Inner projections for two particles on a sphere, with Lorentzian repulsion

Two spin-½ fermions on the surface of a sphere in ℝ³ have H = −½(∇₁² + ∇₂²) + V, with V = 8/(1 + r²) along the chord r, for unit radius. E is the lowest level of symmetry ³D°, whose states are functions of r times (x₁y₂ − x₂y₁)(z₁ + z₂) + (x₁z₂ − x₂z₁)(y₁ + y₂).

Bounds are rounded outwards (lower ones down, upper ones up). Gaps come from the printed numbers.

Write the state as f(r) times the free state with orbital momenta 1 and 2. On f, H = 4 + K + V, and means ⟨…⟩ have the weight r³(4 − r²)² on [0, 2]. Here Krᵏ = ¼k(k + 8) rᵏ − k(k + 2) rᵏ⁻², so Kr² = −8 + 5r² and Kr³ = −15r + (33/4)r³. Its levels are 0, 5, 12, … ⟨Krᵏ⟩ = 0 and ⟨r⟩ = 128/105 give ⟨r²⟩ = 8/5, ⟨r³⟩ = 512/231, ⟨r⁴⟩ = 16/5, ⟨r⁵⟩ = 2048/429, ⟨r⁶⟩ = 256/35, ⟨r⁷⟩ = 8192/715 and ⟨r⁸⟩ = 128/7.

Schwarz's inequality gives V ≥ |g⟩⟨g|/⟨g²/V⟩ for any g. Choosing g = (K − ε)f makes this weaker repulsion solvable: it lifts as many of K's levels above ε as the quadratic form G = ⟨fg⟩ + ⟨g²/V⟩ has negative directions. Try f = 1, with Kf = 0 and 1/V = (1 + r²)/8:
⟨(1 + r²)f²⟩ = ⟨1 + r²⟩ = 1 + 8/5 = 13/5.
So G = (13/40)ε² − ε, negative from 0 to 3.077. Hence E − 4 ≥ 3.076.

At ε = 3.188, one level must be lifted:
f = 1 + 0.62r² − 0.087r³
g = −8.148 + 1.305r + 1.12344r² − 0.440394r³
⟨fg⟩ ≈ ⟨−8.148 + 1.305r − 3.92832r² + 1.07758r³ + 0.582998r⁴ − 0.370784r⁵ + 0.0383143r⁶⟩ ≈ −10.0783
⟨g²/V⟩ ≈ ⟨8.29874 − 2.65829r + 6.22317r² − 1.39468r³ − 2.06148r⁴ + 1.13992r⁵ + 0.0383295r⁶ − 0.123689r⁷ + 0.0242434r⁸⟩ ≈ 10.0756.
G ≈ −0.0027 < 0, so E − 4 ≥ 3.188. Bazley's projection on 1, 2, 4 and 8 of K's eigenfunctions gives 3.076, 3.1852, 3.188807 and 3.188835530.

Building f from the first n of 1, r², r³, …, with Rayleigh–Ritz in the same, encloses E − 4. Gaps are relative to V's shift of this level, about 3.19.
n | lower | upper | gap | time
2 | 3.1852 | 3.1903 | 0.16% | 9 ms
3 | 3.188803 | 3.188841 | 0.0012% | 10 ms
4 | 3.1888316 | 3.1888361 | 0.00014% | 10 ms
6 | 3.188835467 | 3.188835542 | 2.4×10⁻⁶% | 20 ms
So, with Bazley's lower bound, 7.188835530 ≤ E ≤ 7.188835542.